Three electrons in a lattice of five wells, in one dimension

Three electrons (ħ = m = 1) move in the continuum between hard walls at x = ±10, in the potential v(x) = −0.25 cos(πx/2). They have the softened Coulomb repulsion w(r) = 0.5/√(r² + 0.25). E is the lowest doublet, and E′ the lowest quartet.

Bounds, including those on w, one-electron levels and Onsager's cost, are rounded outwards (lower ones down, upper ones up). Gaps come from the printed numbers.

The lowest one-electron levels are:
orbital | free wavenumber | energy to first order in v | certified at least
1 | (1/20)π | 0.012 + 0 | −0.014
2 | (1/10)π | 0.049 + 0 | 0.020
3 | (3/20)π | 0.111 + 0 | 0.073
4 | (1/5)π | 0.197 + 0 | 0.138
5 | (1/4)π | 0.308 − 0.125 | 0.177
Dropping w gives E ≥ −2 × 0.014 + 0.020 = −0.008, and w ≥ w(20) ≥ 0.024 for each of three pairs raises that to 0.064.

Onsager: w is positive definite, so the three electrons with countercharges 0.3, 0.4 and 0.3 at −7, 0 and 7 have energy ≥ 0, self-terms included. In place of their repulsion, v gains 0.3w(|x + 7|) + 0.4w(|x|) + 0.3w(|x − 7|), at a cost of ½(3 + 0.3² + 0.4² + 0.3²)w(0) + 0.24w(7) + 0.09w(14) ≤ 1.691. The new levels give E ≥ 2 × 0.149 + 0.162 − 1.691 = −1.231, worse than dropping w.

A preliminary trial state gives E ≤ 0.31. Bazley's inequality w ≥ P[P(w + c)⁻¹P]⁻¹P − c holds for any projection P and shift c > 0. If P keeps the orbital products with energy under the cutoff 0.31 + 3c, all others stay at or above 0.31, and a finite matrix gives the bound. Projected singly, the pairs in the orbitals (1,1,2), even or odd under exchange, would trade means for harmonic means:
pair | number | ⟨w⟩ | 1/⟨1/(w + 0.1)⟩ − 0.1
(1,1) even | 1 | 0.239 | 0.148
(1,2) odd | 1.5 | 0.185 − 0.105 ≈ 0.080 | 0.072
(1,2) even | 0.5 | 0.185 + 0.105 ≈ 0.290 | 0.185
First order is about −0.008 + 0.239 + 1.5 × 0.080 + 0.5 × 0.290 ≈ 0.496. The cutoff 0.61 keeps 49 doublets and gives 0.306. The best trial state's main configurations in the first eight orbitals have these uncertified weights.
orbitals | energy | in that matrix's lowest state | in the best trial state
(1,1,2) | −2 × 0.014 + 0.020 = −0.008 | 0.4468 | 0.4246
(1,2,3) | −0.014 + 0.020 + 0.073 = 0.079 | 0.1945 | 0.1944
(1,1,4) | −2 × 0.014 + 0.138 = 0.110 | 0.1079 | 0.1091
(2,3,3) | 0.020 + 2 × 0.073 = 0.166 | 0.0930 | 0.1002
(1,3,4) | −0.014 + 0.073 + 0.138 = 0.197 | 0.0570 | 0.0601
(1,2,5) | −0.014 + 0.020 + 0.177 = 0.183 | 0.0472 | 0.0504
(3,3,4) | 2 × 0.073 + 0.138 = 0.284 | 0.0156 | 0.0181
all others | – | 0.0380 | 0.0431

Rayleigh–Ritz gives upper bounds, and gaps are relative to w's effect, 0.317.
c | cutoff | states | lower | upper | gap | time
0.1 | 0.61 | 49 | 0.3062 | 0.3103 | 1.3% | 50 ms
0.3 | 1.21 | 144 | 0.3079 | 0.3090 | 0.35% | 70 ms
0.7 | 2.41 | 409 | 0.30846 | 0.30875 | 0.091% | 0.13 s
1.5 | 4.81 | 1203 | 0.308617 | 0.308687 | 0.022% | 1.0 s
At the fixed cutoff 2.41, c = 0.035 gives 0.30803, c = 0.35 gives 0.30834, c = 0.7 gives 0.30846 and c = 0.77 gives only the omitted states' 2.41 − 3 × 0.77 = 0.1. Altogether 0.308617 ≤ E ≤ 0.308687.

The same method encloses the other state.
state | bound without w | main orbitals and weight | lower | upper | minus E
lowest quartet | 0.079 | (1,2,3), 84% | 0.3158173 | 0.3158214 | [0.0071303, 0.0072044]

Other repulsions give:
w | E | E′ − E
0.05/√(r² + 0.25) | [0.04005, 0.04012] | [0.06601, 0.06609]
0.125/√(r² + 0.25) | [0.10030, 0.10050] | [0.04347, 0.04369]
0.25/√(r² + 0.25) | [0.18149, 0.18176] | [0.02236, 0.02266]
0.75/√(r² + 0.25) | [0.41642, 0.41655] | [0.00268, 0.00284]